Lattice gas on the breathing pyrochlore lattice, with V₁, V₂, V₃ and W

The infinite breathing pyrochlore lattice has sites (0,0,0), (2,2,0), (2,0,2), (0,2,2), repeated with periods (5,5,0), (5,0,5) and (0,5,5), with metric R² = x² + y² + z². Each site has an occupation n = 0 or 1, and H = Σ V nᵢnⱼ + Σ W nᵢnⱼnₖ, counting each pair once, with couplings labelled by symmetry class. W acts on every image of the equilateral triangle (0,0,0), (2,2,0), (2,0,2) (1 per site).

class | R² | example | pairs per site
1 | 8 | (0,0,0) to (2,2,0) | 3/2
2 | 18 | (−3,−3,0) to (0,0,0) | 3/2
3 | 38 | (0,0,0) to (5,−3,2) | 6

Bound the least energy per site E₀ at each density θ from 0 to 1, for (V₁, V₂, V₃, W) = (−12, 1, 2, 2), (4, 2, −1, 2), (8, −3, 2, 1) and (12, 7, 2, −3).

With spatial averages θ = ⟨n⟩, P = ⟨nᵢnⱼ⟩ and T = ⟨nᵢnⱼnₖ⟩, the energy per site is E = (3/2)V₁P₁ + (3/2)V₂P₂ + 6V₃P₃ + WT. An inequality that holds in every state of a small cluster can be averaged over all the cluster's symmetry images. That makes it a linear constraint on these moments in any configuration, periodic or not. Below, a, b, c, … are the values on a cluster's sites, in order, and brackets give the classes of their pairs. Coexisting domains of two structures attain the chord between their points (θ, E). Kanamori's method proves a chord to be E₀ by writing E minus the chord as a sum of nonnegative terms.

For (−12, 1, 2, 2), E = −18P₁ + (3/2)P₂ + 12P₃ + 2T. A search of periodic cells suggests these structures, with moments (θ, P₁, P₂, P₃, T):
I: the empty lattice; (0, 0, 0, 0, 0); E = 0
II: particles only at (0,0,0), (2,2,0), (2,0,2), (0,2,2), with periods (10,0,0), (0,10,0), (0,0,10) (16-site cell, space group P-43m); (1/4, 1/4, 0, 0, 1/4); E = −4
III: particles only where y ≡ 0 mod 2 (8-site cell, space group P-4m2); (1/2, 1/2, 1/6, 1/6, 1/2); E = −23/4
IV: vacancies only at (0,0,0), (2,2,0), (2,0,2), (0,2,2), with periods (10,0,0), (0,10,0), (0,0,10) (16-site cell, space group P-43m); (3/4, 3/4, 1/2, 1/2, 3/4); E = −21/4
V: the full lattice; (1, 1, 1, 1, 1); E = −5/2

On the triangle a (−3,−3,0), b (0,0,0), c (2,0,2) [bc in class 1; ab in 2; ac in 3], the integer N = a−b+c has ⟨N⟩ = θ and ⟨N²⟩ = 3θ − 2P₁ − 2P₂ + 2P₃, so N(N−1) ≥ 0 gives L₁ = θ − P₁ − P₂ + P₃ ≥ 0.
On the sites of L₁, (a+b−c)(a+b−c−1) ≥ 0 gives L₂ = θ − P₁ + P₂ − P₃ ≥ 0.
On the equilateral triangle a (0,0,0), b (2,2,0), c (2,0,2) [all pairs in class 1; abc in T], ⟨a(1−b)(1−c) + b(1−a)(1−c) + c(1−a)(1−b)⟩ = 3θ − 6P₁ + 3T, so L₃ = θ − 2P₁ + T ≥ 0.
Chord I–II is exact, as E + 16θ = 13L₁ + L₂ + 2L₃ + (27/2)P₂ ≥ 0.
On the regular tetrahedron a (0,−3,−3), b (−3,0,−3), c (−3,−3,0), d (0,0,0) [all pairs in class 2], N = a+b+c+d has ⟨N⟩ = 4θ and ⟨N²⟩ = 4θ + 12P₂, so (N−1)(N−2) ≥ 0 gives L₄ = 1 − 4θ + 6P₂ ≥ 0.
Chord II–III is exact, as E − (−7θ − 9/4) = 13L₁ + L₂ + 2L₃ + (9/4)L₄ ≥ 0.
On the sites of L₄, N = a+b+c+d has ⟨N⟩ = 4θ and ⟨N²⟩ = 4θ + 12P₂, so (N−2)(N−3) ≥ 0 gives L₅ = 3 − 8θ + 6P₂ ≥ 0.
Chord III–IV is exact, as E − (2θ − 27/4) = 13L₁ + L₂ + 2L₃ + (9/4)L₅ ≥ 0.
On (0,0,0), (5,−3,2) [in class 3], L₆ = ⟨(1−a)(1−b)⟩ = 1 − 2θ + P₃ ≥ 0.
Chord IV–V is exact, as E − (11θ − 27/2) = (25/4)L₁ + (31/4)L₂ + 2L₃ + (27/2)L₆ ≥ 0.

So at chemical potential μ the ground state has θ = 1/4 for −16 < μ < −7, θ = 1/2 for −7 < μ < 2 and θ = 3/4 for 2 < μ < 11. A linear program at fixed θ also bounds E₀, starting from the range that the one-site moment leaves each term alone (Fréchet's inequalities). The table gives its bound at the θ of II, III and IV as larger clusters are admitted, and the worst gap there, relative to the 39/8 by which III beats a random arrangement with the same θ, which has E = −7/8.

θ | 1/4 | 1/2 | 3/4 | gap
each term alone (Fréchet) | −9/2 | −9 | −25/4 | 67%
plus L on ≤ 3 sites | −4 | −8 | −21/4 | 46%
plus L on ≤ 4 sites | −4 | −23/4 | −21/4 | 0

For (4, 2, −1, 2), E = 6P₁ + 3P₂ − 6P₃ + 2T. The candidates are:
I: θ = 0, E = 0
VI: particles only at (2,5,−3), (0,0,0), (5,−3,2), (−3,2,5), with periods (10,0,0), (0,10,0), (0,0,10) (16-site cell, space group P2₁3); (1/4, 0, 0, 1/8, 0); E = −3/4
VII: particles only where 2x + y ≡ 0, 1, 2, 9 mod 10 (8-site cell, space group C222₁); (1/2, 1/6, 1/6, 1/3, 0); E = −1/2
VIII: vacancies only at (5,2,−3), (0,0,0), (−3,5,2), (2,−3,5), with periods (10,0,0), (0,10,0), (0,0,10) (16-site cell, space group P2₁3); (3/4, 1/2, 1/2, 5/8, 1/4); E = 5/4
V: θ = 1, E = 5

On (−5,2,−3), (−3,−3,0), (0,0,0) [bc in 2; ab, ac in 3], (b+c−a)(b+c−a−1) ≥ 0 gives L₇ = θ + P₂ − 2P₃ ≥ 0.
Chord I–VI is exact, as E + 3θ = 3L₇ + 6P₁ + 2T ≥ 0.
On the regular tetrahedron a (0,0,0), b (2,2,0), c (2,0,2), d (0,2,2) [all pairs in class 1], N = a+b+c+d has ⟨N⟩ = 4θ and ⟨N²⟩ = 4θ + 12P₁, so (N−1)(N−2) ≥ 0 gives L₈ = 1 − 4θ + 6P₁ ≥ 0.
Chord VI–VII is exact, as E − (θ − 1) = 3L₇ + L₈ + 2T ≥ 0.
On the sites of L₃, L₉ = ⟨(1−a)(1−b)(1−c)⟩ = 1 − 3θ + 3P₁ − T ≥ 0.
On the regular tetrahedron a (0,0,0), b (2,2,0), c (2,0,2), d (0,2,2), add these lines, whose means follow the arrows:
  a + b + c + d → 4θ
  −2(ab + ac + ad + bc + bd + cd) → −12P₁
  3(abc + abd + acd + bcd) → 12T
Over 2⁴ states the least sum is 0, so L₁₀ = θ − 3P₁ + 3T ≥ 0.
Chord VII–VIII is exact, as E − (7θ − 4) = 3L₇ + 4L₉ + 2L₁₀ ≥ 0.
Chord VIII–V is exact, as E − (15θ − 10) = 12L₃ + 3L₇ + 10L₉ ≥ 0.
So θ = 1/4 for −3 < μ < 1, θ = 1/2 for 1 < μ < 7 and θ = 3/4 for 7 < μ < 15. At θ = 1/2 the linear program's bound, with Fréchet's inequalities always kept, drops from −1/2 to −3/2 without L₇. No other single L matters there.

For (8, −3, 2, 1), E = 12P₁ − (9/2)P₂ + 12P₃ + T. The candidates are:
I: θ = 0, E = 0
IX: particles only at (0,−3,−3), (−3,0,−3), (−3,−3,0), (0,0,0), with periods (10,0,0), (0,10,0), (0,0,10) (16-site cell, space group P-43m); (1/4, 0, 1/4, 0, 0); E = −9/8
X: particles only where y ≡ 0, 7 mod 10 (8-site cell, space group P-4m2); (1/2, 1/6, 1/2, 1/6, 0); E = 7/4
XI: vacancies only at (0,−3,−3), (−3,0,−3), (−3,−3,0), (0,0,0), with periods (10,0,0), (0,10,0), (0,0,10) (16-site cell, space group P-43m); (3/4, 1/2, 3/4, 1/2, 1/4); E = 71/8
V: θ = 1, E = 41/2

Chord I–IX is exact, as E + (9/2)θ = (9/2)L₁ + (33/2)P₁ + (15/2)P₃ + T ≥ 0.
On a (5,2,−3), b (0,0,0), c (5,5,0), d (2,0,2), e (0,2,2), add:
  −2(b + d + e) → −6θ
  2(bd + be + de) → 6P₁
  −2ac → −2P₂
  2(ab + ce) + ad + cd → 6P₃
  −2bde → −2T
Over 2⁵ states the least sum is −2, so L₁₁ = 1 − 3θ + 3P₁ − P₂ + 3P₃ − T ≥ 0.
Chord IX–X is exact, as E − ((23/2)θ − 4) = (3/4)L₁ + (1/4)L₈ + (15/4)L₁₁ + (19/4)T ≥ 0.
On the sites of L₁₁, add:
  −(a + c) − 2(b + d + e) → −8θ
  −2ac → −2P₂
  2(ab + ce) + ad + cd → 6P₃
  2bde → 2T
Over 2⁵ states the least sum is −4, so L₁₂ = 2 − 4θ − P₂ + 3P₃ + T ≥ 0.
Chord X–XI is exact, as E − ((57/2)θ − 25/2) = (3/4)L₁ + 5L₉ + (3/4)L₁₀ + (15/4)L₁₂ ≥ 0.
Chord XI–V is exact, as E − ((93/2)θ − 26) = (9/2)L₁ + (39/2)L₃ + (15/2)L₆ + (37/2)L₉ ≥ 0.
So θ = 1/4 for −9/2 < μ < 23/2, θ = 1/2 for 23/2 < μ < 57/2 and θ = 3/4 for 57/2 < μ < 93/2.

For (12, 7, 2, −3), E = 18P₁ + (21/2)P₂ + 12P₃ − 3T. The candidates are:
I: θ = 0, E = 0
XII: particles only where x + z ≡ 4 mod 5 (4-site cell, space group R3m); (1/4, 0, 0, 0, 0); E = 0
XIII: particles only where z ≡ 0 mod 5 (4-site cell, space group Imm2); (1/2, 1/6, 1/6, 1/6, 0); E = 27/4
XIV: vacancies only where x − z ≡ 3 mod 5 (4-site cell, space group R3m); (3/4, 1/2, 1/2, 1/2, 1/4); E = 39/2
V: θ = 1, E = 75/2

On the sites of L₃, ⟨ab(1−c) + ac(1−b) + bc(1−a)⟩ = 3P₁ − 3T, so L₁₃ = P₁ − T ≥ 0.
Chord I–XII is exact, as E = 3L₁₃ + 15P₁ + (21/2)P₂ + 12P₃ ≥ 0.
On the tetrahedron a (−3,−3,0), b (0,0,0), c (2,0,2), d (0,2,2) [bc, bd, cd in 1; ab in 2; ac, ad in 3; bcd in T], L₁₄ = ⟨abd + abc + acd(1−b) + (1−a)(1−b)(1−c)(1−d)⟩ = 1 − 4θ + 3P₁ + P₂ + 2P₃ − T ≥ 0.
Chord XII–XIII is exact, as E − (27θ − 27/4) = (3/4)L₄ + 6L₁₄ + 3T ≥ 0.
On a (0,−3,−3), b (−3,0,−3), c (−5,−5,0), d (−3,−3,0), e (0,0,0), f (2,2,0), g (−3,−5,2), k (−5,−3,2), l (2,0,2), m (0,2,2), add:
  −3(g + k + l + m) − 5(c + f) − 8(a + b + d + e) → −54θ
  2(cd + ef) + cg + ck + dg + dk + el + em + fl + fm + gk + lm → 14P₁
  2(ab + ad + ae + bd + be + de) → 12P₂
  2(ac + af + bc + bf) + ag + al + bk + bm + dl + dm + eg + ek → 16P₃
  −(cgk + flm) → −2T
Over 2¹⁰ states the least sum is −20, so L₁₅ = 10 − 27θ + 7P₁ + 6P₂ + 8P₃ − T ≥ 0.
Chord XIII–XIV is exact, as E − (51θ − 75/4) = (1/4)L₅ + 3L₉ + (1/2)L₁₀ + (3/2)L₁₅ ≥ 0.
On (−3,−3,0), (0,0,0) [in class 2], L₁₆ = ⟨(1−a)(1−b)⟩ = 1 − 2θ + P₂ ≥ 0.
Chord XIV–V is exact, as E − (72θ − 69/2) = 9L₃ + 12L₆ + 12L₉ + (21/2)L₁₆ ≥ 0.
So θ = 1/4 for 0 < μ < 27, θ = 1/2 for 27 < μ < 51 and θ = 3/4 for 51 < μ < 72.

The searches whose results were kept took 1 s.